A contact force in a linear-plus-cubic potential

(a) A particle on the line has H = −d²/dx² + (1/2)δ(x) + V with V = |x|³/2 + 2|x| (ħ²/2m = 1). Enclose its lowest energy E₀.
(b) As in (a), with V = |x|³ + 2|x|.
(c) As in (a), with V = 2|x|³ + 2|x|.

Bounds are rounded outwards (lower ones down, upper ones up). Gaps and percentages come from the rounded numbers as printed.

(a) The ground state is even, so work on x > 0. The energy is ∫(ψ′² + Vψ²) + (1/4)ψ(0)². Completing the square with any W gives ∫((ψ′ + Wψ)² + Uψ²), with U = V + W′ − W², plus a boundary term. The boundary term is (W(0) + 1/4)ψ(0)², so W(0) = −1/4 gives E₀ ≥ inf U.

With W = ax − 1/4, inf U is largest near a = 1.53. For W = 3x/2 − 1/4, U = x³/2 + 2x + 3/2 − (9x²/4 − 3x/4 + 1/16), and
  U − 23/16 = x³/2 − 9x²/4 + 11x/4 = (1/2)x(x − 9/4)² + 7x/32 ≥ 0
so E₀ ≥ 23/16 > 1.437.

With W = ax/(x + 2) − 1/4, inf U is largest near a = 4.17. For W = 17x/(4(x + 2)) − 1/4, U = x³/2 + 2x + 17/(2(x + 2)²) − (8x − 1)²/(4(x + 2)²), and
  (x + 2)²(U − 2) = x⁵/2 + 2x⁴ + 4x³ − 10x² + 4x + 1/4 = x(x − 3/4)²(x²/2 + 11x/4 + 251/32) + (7/32)(x − 1)² + 13x/512 + 1/32 ≥ 0
so E₀ ≥ 2.

Upper bound. In this form of the energy a trial state needs no condition at 0. Take ψ = (1 + 3x)φ with φ = e^(−2x), so that ψ′/φ = 1 − 6x. Averaging over the normalized φ², ⟨xⁿ⁺¹⟩/⟨xⁿ⟩ = (n + 1)/4, so ⟨x⟩ = 1/4, ⟨x²⟩ = 1/8, ⟨x³⟩ = 3/32, ⟨x⁴⟩ = 3/32 and ⟨x⁵⟩ = 15/128. Then
  norm = ⟨9x² + 6x + 1⟩ = 9/8 + 3/2 + 1 = 29/8
  kinetic = ⟨36x² − 12x + 1⟩ = 9/2 − 3 + 1 = 5/2
  potential = ⟨9x⁵/2 + 3x⁴ + 37x³/2 + 12x² + 2x⟩ = 135/256 + 9/32 + 111/64 + 3/2 + 1/2 = 1163/256
Also ψ(0)²/∫φ² = 4, so E₀ ≤ (5/2 + 1163/256 + 1)/(29/8) = 71/32 < 2.219.

So 2.000 ≤ E₀ ≤ 2.219, a gap of 10% of the zero-point energy. Numerically (uncertified) E₀ ≈ 2.1412. On the same scale the lower bounds 1.437 and 2.000 miss it by 33% and 6.6%, and the upper by 3.6%.

(b) The boundary term is (W(0) + 1/4)ψ(0)², so W(0) = −1/4 gives E₀ ≥ inf U.

With W = ax − 1/4, inf U is largest near a = 1.85. For W = 9x/5 − 1/4, U = x³ + 2x + 9/5 − (81x²/25 − 9x/10 + 1/16), and
  U − 139/80 = x³ − 81x²/25 + 29x/10 = x(x − 81/50)² + 689x/2500 ≥ 0
so E₀ ≥ 139/80 > 1.737.

With W = ax/(x + 2) − 1/4, inf U is largest near a = 4.39. For W = 13x/(3(x + 2)) − 1/4, U = x³ + 2x + 26/(3(x + 2)²) − (49x − 6)²/(144(x + 2)²), and
  (x + 2)²(U − 101/48) = x⁵ + 4x⁴ + 6x³ − 97x²/9 + 11x/3 = x(x − 1/2)²(x² + 5x + 35/4) + 2x(x − 59/72)² + 353x/2592 ≥ 0
so E₀ ≥ 101/48 > 2.104.

Upper bound. Take ψ = (1 + 5x/2)φ with φ = e^(−2x), so that ψ′/φ = 1/2 − 5x. Averaging over the normalized φ², ⟨xⁿ⁺¹⟩/⟨xⁿ⟩ = (n + 1)/4, so ⟨x⟩ = 1/4, ⟨x²⟩ = 1/8, ⟨x³⟩ = 3/32, ⟨x⁴⟩ = 3/32 and ⟨x⁵⟩ = 15/128. Then
  norm = ⟨25x²/4 + 5x + 1⟩ = 25/32 + 5/4 + 1 = 97/32
  kinetic = ⟨25x² − 5x + 1/4⟩ = 25/8 − 5/4 + 1/4 = 17/8
  potential = ⟨25x⁵/4 + 5x⁴ + 27x³/2 + 10x² + 2x⟩ = 375/512 + 15/32 + 81/64 + 5/4 + 1/2 = 2159/512
Also ψ(0)²/∫φ² = 4, so E₀ ≤ (17/8 + 2159/512 + 1)/(97/32) = 3759/1552 < 2.423.

Take ψ = (1 + 3x + 6x²)φ with φ = e^(−3x), so that ψ′/φ = 3x − 18x². Averaging over the normalized φ², ⟨xⁿ⁺¹⟩/⟨xⁿ⟩ = (n + 1)/6, so ⟨x⟩ = 1/6, ⟨x²⟩ = 1/18, ⟨x³⟩ = 1/36, ⟨x⁴⟩ = 1/54, ⟨x⁵⟩ = 5/324, ⟨x⁶⟩ = 5/324 and ⟨x⁷⟩ = 35/1944. Then
  norm = ⟨36x⁴ + 36x³ + 21x² + 6x + 1⟩ = 2/3 + 1 + 7/6 + 1 + 1 = 29/6
  kinetic = ⟨324x⁴ − 108x³ + 9x²⟩ = 6 − 3 + 1/2 = 7/2
  potential = ⟨36x⁷ + 36x⁶ + 93x⁵ + 78x⁴ + 43x³ + 12x² + 2x⟩ = 35/54 + 5/9 + 155/108 + 13/9 + 43/36 + 2/3 + 1/3 = 113/18
Also ψ(0)²/∫φ² = 6, so E₀ ≤ (7/2 + 113/18 + 3/2)/(29/6) = 7/3 < 2.334.

So 2.104 ≤ E₀ ≤ 2.334, a gap of 10% of the zero-point energy. Numerically (uncertified) E₀ ≈ 2.3108. On the same scale the lower bounds 1.737 and 2.104 miss it by 25% and 8.9%, and the upper bounds 2.423 and 2.334 by 4.9% and 1.0%.

(c) The boundary term is (W(0) + 1/4)ψ(0)², so W(0) = −1/4 gives E₀ ≥ inf U.

With W = ax − 1/4, inf U is largest near a = 2.23. For W = 11x/5 − 1/4, U = 2x³ + 2x + 11/5 − (121x²/25 − 11x/10 + 1/16), and
  U − 171/80 = 2x³ − 121x²/25 + 31x/10 = 2x(x − 121/100)² + 859x/5000 ≥ 0
so E₀ ≥ 171/80 > 2.13.

With W = ax/(x + 2) − 1/4, inf U is largest near a = 4.93. For W = 16x/(3(x + 2)) − 1/4, U = 2x³ + 2x + 32/(3(x + 2)²) − (61x − 6)²/(144(x + 2)²), and
  (x + 2)²(U − 2863/1296) = 2x⁵ + 8x⁴ + 10x³ − 1624x²/81 + 344x/81 + 128/81 = (x − 2/3)²(2x³ + 32x²/3 + 70x/3 + 2) + (350/81)(x − 2/5)² ≥ 0
so E₀ ≥ 2863/1296 > 2.20.

With W = ax/(x + 5) − 1/4, inf U is largest near a = 12.2. For W = 73x/(6(x + 5)) − 1/4, U = 2x³ + 2x + 365/(6(x + 5)²) − (143x − 15)²/(144(x + 5)²), and
  (x + 5)²(U − 569/240) = 2x⁵ + 20x⁴ + 52x³ − 5597x²/45 + 673x/12 = x(x − 3/4)²(2x² + 23x + 427/8) + 32x(x − 9/10)² + 25x²/72 + 1343x/9600 ≥ 0
so E₀ ≥ 569/240 > 2.37.

Upper bound. Take ψ = (1 + 7x/2)φ with φ = e^(−5x/2), so that ψ′/φ = 1 − 35x/4. Averaging over the normalized φ², ⟨xⁿ⁺¹⟩/⟨xⁿ⟩ = (n + 1)/5, so ⟨x⟩ = 1/5, ⟨x²⟩ = 2/25, ⟨x³⟩ = 6/125, ⟨x⁴⟩ = 24/625 and ⟨x⁵⟩ = 24/625. Then
  norm = ⟨49x²/4 + 7x + 1⟩ = 49/50 + 7/5 + 1 = 169/50
  kinetic = ⟨1225x²/16 − 35x/2 + 1⟩ = 49/8 − 7/2 + 1 = 29/8
  potential = ⟨49x⁵/2 + 14x⁴ + 53x³/2 + 14x² + 2x⟩ = 588/625 + 336/625 + 159/125 + 28/25 + 2/5 = 2669/625
Also ψ(0)²/∫φ² = 5, so E₀ ≤ (29/8 + 2669/625 + 5/4)/(169/50) = 45727/16900 < 2.71.

So 2.37 ≤ E₀ ≤ 2.71, a gap of 13% of the zero-point energy. Numerically (uncertified) E₀ ≈ 2.569. On the same scale the lower bounds 2.13, 2.20 and 2.37 miss it by 17%, 14% and 7.7%, and the upper by 5.5%.